Klein–Gordon levels of a spinless particle in a logarithmically softened charge, from both sides

In the continuum in three dimensions (ħ = c = 1, unit mass), (E − V)²ψ = (1 − ∇²)ψ with V = −0.2 ln(1 + 4/r). Bound the lowest positive E for ℓ = 0, ℓ = 1 and ℓ = 2. Errors are relative to the binding energy 1 − E.

Bounds are rounded outwards (lower ones down, upper ones up). Errors come from the printed numbers.

In each sector, and for any φ(r), completing a square gives 1 − ∇² ≥ M = 1 + φ′ + (2ℓ + 2)φ/r − φ². A solution needs (E − V)² ≥ M somewhere, and V ≤ 0, so E ≥ inf L with L = V + √M. From above, a trial energy E < 1 is at or above the level once ⟨(E − V)²⟩ ≥ 1 + ⟨p²⟩ in some state, so any reduced radial function u gives E ≤ ⟨V⟩ + √(1 + ⟨p²⟩ − ⟨V²⟩ + ⟨V⟩²). From a simple start, and with coefficients from convex optimization, each step adds the term that does best and can be rounded and proved in interval arithmetic, with near ties going to the shorter formula. A few of the others, picked by rank, are compared with it, using unrounded and uncertified optima. The tables give L at a few radii, the lower bound's error, and the time to round and prove it. Errors are measured from the middle of a validated node count's interval.

Take ℓ = 0.
1. With φ = 0.35, M = 0.7/r + 0.8775 and L ≥ 0.884, tightest at r ≈ 2.8.
2. Adding 1/(2 + r) removes 93% of the error. That gain would be 96% as large with r/(1 + r) and 45% with r/(400 + r²). With φ = 0.444 − 0.61/(2 + r), M = 0.888/r + 0.802864 − 1.22/(r(2 + r)) + 0.54168/(2 + r) + 0.2379/(2 + r)² and L ≥ 0.89591, tightest at r ≈ 2.1.
3. Adding r/(0.5 + r) removes 92% of the error. That gain would be 96% as large with r/√(1 + r²) and 43% with e^(−0.05r). With φ = 0.29 − 0.498/(2 + r) + 0.1489r/(0.5 + r), φ′ + 2φ/r = 0.58/r − 0.498(4 + r)/(r(2 + r)²) + 0.2978(3 + 4r)/(1 + 2r)² and L ≥ 0.896754, tightest at r ≈ 1.1 and 4.4.
4. Adding r/(5 + r) removes 88% of the error. That gain would be 95% as large with r e^(−0.05r) and 57% with r/√(0.25 + r²). With φ = 0.25 − 0.4371/(2 + r) + 0.1725r/(0.5 + r) + 0.019854r/(5 + r), φ′ + 2φ/r = 0.5/r − 0.4371(4 + r)/(r(2 + r)²) + 0.345(3 + 4r)/(1 + 2r)² + 0.019854(15 + 2r)/(5 + r)² and L ≥ 0.8968168, tightest at r ≈ 2.0 and 5.4.
A node count gives 0.89682546 < E < 0.89682548.
step | L(0.7) | L(2) | L(3.8) | L(6.4) | L(10) | error | time
1 | 0.989 | 0.888 | 0.887 | 0.896 | 0.906 | 12% | 20 ms
2 | 0.9072 | 0.89592 | 0.89620 | 0.89627 | 0.89618 | 0.89% | 70 ms
3 | 0.896942 | 0.896812 | 0.896760 | 0.896804 | 0.896995 | 0.069% | 0.1 s
4 | 0.8968750 | 0.8968170 | 0.8968178 | 0.8968173 | 0.8968226 | 0.0084% | 0.3 s
u = r e^(−0.33r) has ⟨p²⟩ = 0.1089, ⟨V⟩ ≈ −0.15282 and ⟨V²⟩ ≈ 0.02835, so the root is about 1.05067 and E ≤ 0.8979 (1.0%). u = r e^(−0.369√(r² + 2.25)) has ⟨p²⟩ ≈ 0.1103986, ⟨V⟩ ≈ −0.1547469 and ⟨V²⟩ ≈ 0.0283821, so the root is about 1.0516478 and E ≤ 0.896901 (0.073%). The Schrödinger level, near 0.90017 with its rest mass, is too high by about 3.2%.

Take ℓ = 1. As V ≥ −0.8/r, N = ½ + √(2.25 − 0.64) ≈ 1.76886 gives E ≥ N/√(N² + 0.64) ≥ 0.9111 (85%).
1. With φ = 0.27, M = 1.08/r + 0.9271 and L ≥ 0.9494, tightest at r ≈ 7.5.
2. Adding r/(2 + r) removes 99% of the error. That gain would be 93% as large with r/(4 + r²). With φ = 0.075 + 0.23056r/(2 + r), M = 0.3/r + 0.994375 + 1.1528/(2 + r) − 0.034584r/(2 + r) − 0.23056r/(2 + r)² − 0.0531579136r²/(2 + r)² and L ≥ 0.951869, tightest at r ≈ 3.2 and 10.
3. Adding r e^(−0.5r) removes 63% of the error. That gain would be 75% as large with r/(4 + r²). With φ = 0.072 + 0.23405r/(2 + r) + 0.00114r e^(−0.5r), φ′ + 4φ/r = 0.288/r + 0.4681(5 + 2r)/(2 + r)² + 0.00057(10 − r)e^(−0.5r) and L ≥ 0.9518781, tightest at r ≈ 7.2 and 16.
A node count gives 0.95188340 < E < 0.95188341.
step | L(3) | L(5.3) | L(8.7) | L(13) | L(20) | error | time
1 | 0.9650 | 0.9510 | 0.9496 | 0.9514 | 0.9540 | 5.2% | 20 ms
2 | 0.951870 | 0.951887 | 0.951872 | 0.951874 | 0.951906 | 0.030% | 70 ms
3 | 0.9518802 | 0.9518806 | 0.9518787 | 0.9518789 | 0.9518804 | 0.011% | 0.2 s
u = r² e^(−0.26r) has ⟨p²⟩ = 0.0676, ⟨V⟩ ≈ −0.080665 and ⟨V²⟩ ≈ 0.007626, so the root is about 1.032706 and E ≤ 0.95205 (0.35%). u = r^2.24 e^(−0.291r) has ⟨p²⟩ ≈ 0.06778651, ⟨V⟩ ≈ −0.08096056 and ⟨V²⟩ ≈ 0.00756041, so the root is about 1.03285077 and E ≤ 0.9518903 (0.014%).

Take ℓ = 2. As V ≥ −0.8/r, N = ½ + √(6.25 − 0.64) ≈ 2.86854 gives E ≥ N/√(N² + 0.64) ≥ 0.9632 (37%).
1. With φ = 0.21, M = 1.26/r + 0.9559 and L ≥ 0.97241, tightest at r ≈ 13.
2. Adding 1/(2 + r) removes 99% of the error. That gain would be 95% as large with r/(4 + r²). With φ = 0.2296 − 0.3577/(2 + r), M = 1.3776/r + 0.94728384 − 2.1462/(r(2 + r)) + 0.16425584/(2 + r) + 0.22975071/(2 + r)² and L ≥ 0.9730969, tightest at r ≈ 15.
3. Adding r/√(25 + r²) removes 95% of the error. That gain would be 99% as large with 1/(5 + r). With φ = 0.2356 − 0.3732/(2 + r) − 0.0053716r/√(25 + r²), φ′ + 6φ/r = 1.4136/r − 0.3732(12 + 5r)/(r(2 + r)²) − 0.0053716(175 + 6r²)/(25 + r²)^(3/2) and L ≥ 0.97310637, tightest at r ≈ 7.9 and 19.
A node count gives 0.973106863 < E < 0.973106864.
step | L(6) | L(10) | L(16) | L(23) | L(30) | error | time
1 | 0.97760 | 0.97285 | 0.97255 | 0.97326 | 0.97392 | 2.6% | 20 ms
2 | 0.9731456 | 0.9731104 | 0.9730973 | 0.9731105 | 0.9731285 | 0.037% | 80 ms
3 | 0.97310838 | 0.97310672 | 0.97310652 | 0.97310661 | 0.97310788 | 0.0018% | 0.2 s
u = r³ e^(−0.21r) has ⟨p²⟩ = 0.0441, ⟨V⟩ ≈ −0.0485118 and ⟨V²⟩ ≈ 0.0026816, so the root is about 1.0216515 and E ≤ 0.973140 (0.12%). u = r^3.26 e^(−0.226r) has ⟨p²⟩ ≈ 0.0433126478, ⟨V⟩ ≈ −0.0481739650 and ⟨V²⟩ ≈ 0.0026180176, so the root is about 1.0212812351 and E ≤ 0.97310728 (0.0015%).

Without the node counts, the best bounds above put the steps from one of these levels to the next between 0.054977 and 0.055074, and between 0.021216 and 0.021230.